Barta's bound for the Heisenberg model on a 10-site fragment of the square lattice

For 10 spins 1/2, H = Σ Sᵢ·Sⱼ over 12 bonds: 1–2, 1–4, 2–5, 3–4, 3–7, 4–5, 4–8, 5–6, 5–9, 7–8, 8–9, 8–10. Bound the lowest energy E with total Sᶻ = 1, and the step from E to the lowest energy with Sᶻ = 2.

Bounds are rounded outwards (lower ones down, upper ones up) unless marked “about”. Errors and the step's range come from the printed bounds.

Rotating the sublattice {1,3,5,8} by π about z (Marshall) makes every exchange element −1/2, so E ≥ min Hψ/ψ for any ψ > 0 on the 210 configurations with 4 spins down. By Lieb–Mattis the ground state has spin (6 − 4)/2 = 1, so E is its energy. If a counts antiparallel bonds, ψ = 1 has Hψ/ψ = 3 − a. As a is at most 12 and averages 12×2×4×6/(10×9) = 32/5, −9 ≤ E ≤ −3.400.

Take ψ = tᵃ with t = 1.32. Exchanging an antiparallel bond's spins adds −½t^(the change in a) to the diagonal energy. The worst configuration at each a:
a | configurations | down spins of the worst | Hψ/ψ
12 | 1 | {1,3,5,8} | −3 − ½(2t⁻² + 2t⁻³ + 6t⁻⁴ + 2t⁻⁶) ≥ −5.186
10 | 3 | {2,3,5,8} | −2 − ½(t² + t⁻¹ + 4t⁻² + t⁻³ + 3t⁻⁴) ≥ −5.110
9 | 16 | {2,4,6,8} | −1.5 − ½(3 + 2t⁻¹ + 4t⁻²) ≥ −4.906
8 | 26 | {2,4,5,8} | −1 − ½(t² + t + 4 + t⁻¹ + t⁻²) ≥ −5.197
7 | 48 | {1,4,6,8} | −0.5 − ½(3t² + t + 2 + t⁻¹) ≥ −5.153
6 | 55 | {1,3,4,5} | −½(t⁶ + t² + 2 + t⁻¹ + t⁻²) ≥ −5.182
5 | 44 | {3,4,5,6} | 0.5 − ½(t⁴ + 4t²) ≥ −4.503
4 | 13 | {1,2,3,7} | 1 − ½(2t⁴ + 2t²) ≥ −3.779
3 | 4 | {2,5,6,9} | 1.5 − ½(t⁶ + t⁴ + t²) ≥ −3.535
So E ≥ −5.197. Raising t worsens the row a = 8, and lowering it a = 12. Numerically, those values of a hold 24% and 31% of the true state's weight.

For comparison, H is the sum of the stars of 2 and 4 bonds around {1,3,5,8}, with the minima −(2 + 2)/4 and −(4 + 2)/4, so E ≥ −2×1 − 2×1.5 = −5.

The eigenvector certifies −4.65677 ≤ E ≤ −4.65676. Barta's and Rayleigh's bounds, each optimized, with parameters counted after symmetry and errors relative to that upper end:
  tᵃ (1 parameter): −5.196 (12%) and −4.332 (7.0%)
  a factor per bond and site (11 parameters): −4.892 (5.1%) and −4.595 (1.3%)
  + pairs at distance 2 (20 parameters): −4.782 (2.7%) and −4.636 (0.45%)
  + all pairs (24 parameters): −4.775 (2.5%) and −4.643 (0.30%)
Rayleigh's best t is about 1.461, and at its unrounded value Barta's bound is about −7.5.

With 3 spins down, such functions give [−3.906, −3.766]. So by them alone the step lies between −3.906 + 4.643 = 0.737 and −3.766 + 4.775 = 1.009. That sector's eigenvector certifies [−3.77926, −3.77925], and the two eigenvectors narrow the difference to [0.8775, 0.87752].